Pairing of 15 active electrons in levels of a periodic 6×6 tight-binding lattice: quasi-spin bounds

Above one frozen level, the model keeps six levels at ε = 0, 1, 2, 3, 4, 5 (in model units), with room for 4, 4, 4, 10, 4, 4 time-reversed pairs. Of the 15 electrons, one in level 4 stays unpaired (seniority 1), and its fixed energy 3 is left out. With p_j pairs in level j, and S₊ = Σ S_j₊ creating a pair in any state,
H = 2 p₂ + 4 p₃ + 6 p₄ + 8 p₅ + 10 p₆ − G S₊S₋, G = 0.3.
Bound the lowest energy E in this sector.

Bounds are rounded outwards (lower ones down, upper ones up), and the terms that go into them to the safe side. Gaps come from the printed numbers, unless stated otherwise.

Blocking leaves Ω = 4, 4, 4, 9, 4, 4 places for 7 pairs. The levels are quasi-spins 2, 2, 2, 9/2, 2, 2, with S_j₊S_j₋ = p_j(Ω_j − p_j + 1). The Fermi sea p = (4, 3, 0, 0, 0, 0) gives E ≤ 6 − 0.3·(4·1 + 3·2) = 3. The total quasi-spin is ≤ 29/2, so its Casimir gives S₊S₋ ≤ 7·23 = 161 and E ≥ 6 − 0.3·161 = −42.3. The state φ that attains 161 fills each level to 7/29, and has energy (7/29)·150 − 48.3 ≤ −12.09.

Schur complement. The state φ draws 7 of 29 places without replacement, so its energy variance is (7·22/28)·[1060/29 − (150/29)²] ≤ 53.889. Orthogonal to φ the quasi-spin is ≤ 27/2, so S₊S₋ ≤ 6·22 and H ≥ 6 − 0.3·132 = −33.6. With φ's energy rounded down, the lower root of (−12.094 − E)(−33.6 − E) = 53.889 gives E ≥ −35.87.

Cauchy–Schwarz. With weights w = 0.19, 0.16, 0.15, 0.28, 0.12, 0.1 of sum 1, S₊S₋ ≤ Σ S_j₊S_j₋/w_j, so H ≥ Σ f_j(p_j) with convex f_j:
f₁ = −(0.3/0.19) p(5 − p), increments −6.32, −3.16, 0, 3.16
f₂ = 2 p − (0.3/0.16) p(5 − p), increments −5.50, −1.75, 2.00, 5.75
f₃ = 4 p − (0.3/0.15) p(5 − p), increments −4.00, 0, 4.00, 8.00
f₄ = 6 p − (0.3/0.28) p(10 − p), increments −3.64, −1.50, 0.64, 2.79, …, 13.50
f₅ = 8 p − (0.3/0.12) p(5 − p), increments −2.00, 3.00, 8.00, 13.00
f₆ = 10 p − (0.3/0.1) p(5 − p), increments −2.00, 4.00, 10.00, 16.00
The 7 smallest increments end at −2.00 (next: −1.75) and give p = (2, 1, 1, 1, 1, 1), so E ≥ −9.474 − 5.5 − 4 − 3.643 − 2 − 2 ≥ −26.62.

Two-level pieces. Write H as a sum of five pieces, each with one step of the spectrum and a share of G, so that E is at least the sum of their minima. With q pairs above level k, a piece is tridiagonal in q, for two quasi-spins that Perron–Frobenius makes maximal.
k | piece | quasi-spins | q | lowest ≥
1 | 2 q − 0.075 S₊S₋ | 2, 25/2 | 3 to 7 | −1.597
2 | 2 q − 0.087 S₊S₋ | 4, 21/2 | 0 to 7 | −5.905
3 | 2 q − 0.087 S₊S₋ | 6, 17/2 | 0 to 7 | −7.977
4 | 2 q − 0.045 S₊S₋ | 21/2, 4 | 0 to 7 | −5.492
5 | 2 q − 0.006 S₊S₋ | 25/2, 2 | 0 to 4 | −0.808
Piece 1 has diagonal (0.525, 0.95, 1.675, 2.7, 4.025) and off-diagonal −0.075·(√352, √630, √720, √532). Shifted by 1.597, its pivots are 2.12, 1.61, 1.08, 0.534, 0.018 > 0.
Piece 2 has diagonal (−1.218, −1.393, −1.22, −0.699, 0.17, 1.387, 2.952, 4.865) and off-diagonal −0.087·(√294, √720, √1140, √1440, √1530, √1344, √840). Shifted by 5.905, its pivots are 4.69, 4.04, 3.34, 2.62, 1.91, 1.24, 0.643, 0.89 > 0.
Piece 5 has diagonal (−0.798, 1.256, 3.334, 5.436, 7.562) and off-diagonal −0.006·(√532, √720, √630, √352). Shifted by 0.808, its pivots are 0.0100, 0.149, 3.97, 6.24, 8.4 > 0.
Summing all five, E ≥ −21.78.

Barta. No off-diagonal element of H is positive, so E is at least the least local energy Hψ/ψ of any ψ > 0. With the amplitude Π x_j^p_j on each placement of the 7 pairs, Hψ/ψ = Σ 2ε_j p_j − G[7 + (Σ p_j/x_j)(Σ (Ω_j − p_j) x_j)]. For x = 1, 0.773, 0.567, 0.462, 0.389, 0.336, the five lowest of the 687 fillings p and the highest are
(0, 0, 0, 7, 0, 0): 42 − 0.3·(7 + 15.152·13.184) ≥ −20.03
(0, 0, 4, 3, 0, 0): 34 − 0.3·(7 + 13.5482·12.764) ≥ −19.98
(0, 0, 1, 6, 0, 0): 40 − 0.3·(7 + 14.751·13.079) ≥ −19.98
(4, 3, 0, 0, 0, 0): 6 − 0.3·(7 + 7.881·10.099) ≥ −19.98
(0, 0, 0, 6, 1, 0): 44 − 0.3·(7 + 15.558·13.257) ≥ −19.98
(3, 0, 0, 0, 0, 4): 40 − 0.3·(7 + 14.905·12.074) ≥ −16.09
So E ≥ −20.03.

The projected BCS state (S₁₊ + 0.75 S₂₊ + 0.58 S₃₊ + 0.46 S₄₊ + 0.37 S₅₊ + 0.31 S₆₊)⁷|blocked⟩/7! has a squared norm of about 743, the t⁷ coefficient of (1 + t)⁴ (1 + 0.5625 t)⁴ (1 + 0.3364 t)⁴ (1 + 0.2116 t)⁹ (1 + 0.1369 t)⁴ (1 + 0.0961 t)⁴. It has ⟨p⟩ ≈ 2.08, 1.49, 1.03, 1.58, 0.480, 0.347 and, from unrounded values, Σ 2ε_j⟨p_j⟩ ≤ 23.87501 and ⟨S₊S₋⟩ ≥ 140.65365, so E ≤ 23.87501 − 0.3·140.65365 ≤ −18.3210. Barta's least and greatest local energies Hψ/ψ for a converged ψ > 0 (687 components, 20 ms) give −18.3288 ≤ E ≤ −18.3287, with ⟨p⟩ ≈ 2.09, 1.50, 1.02, 1.56, 0.487, 0.355. That upper bound is a gain of 21.3287 on the sea, of which this projected state misses 0.036%.

The column G = 0.3 gives the gap from each lower bound above to −18.3287, as a share of that gain. The other two use their own gains, and retuned, unrounded bounds.
method | G = 0.075 | G = 0.3 | G = 1.2 | time
Casimir | 1927% | 112% | 19% | <1 ms
Schur | 1861% | 82% | 2.5% | <1 ms
Cauchy–Schwarz | 213% | 39% | 27% | 50 ms
two-level pieces | 305% | 16% | 0.76% | 50 ms
Barta | 199% | 8.0% | 0.26% | 20 ms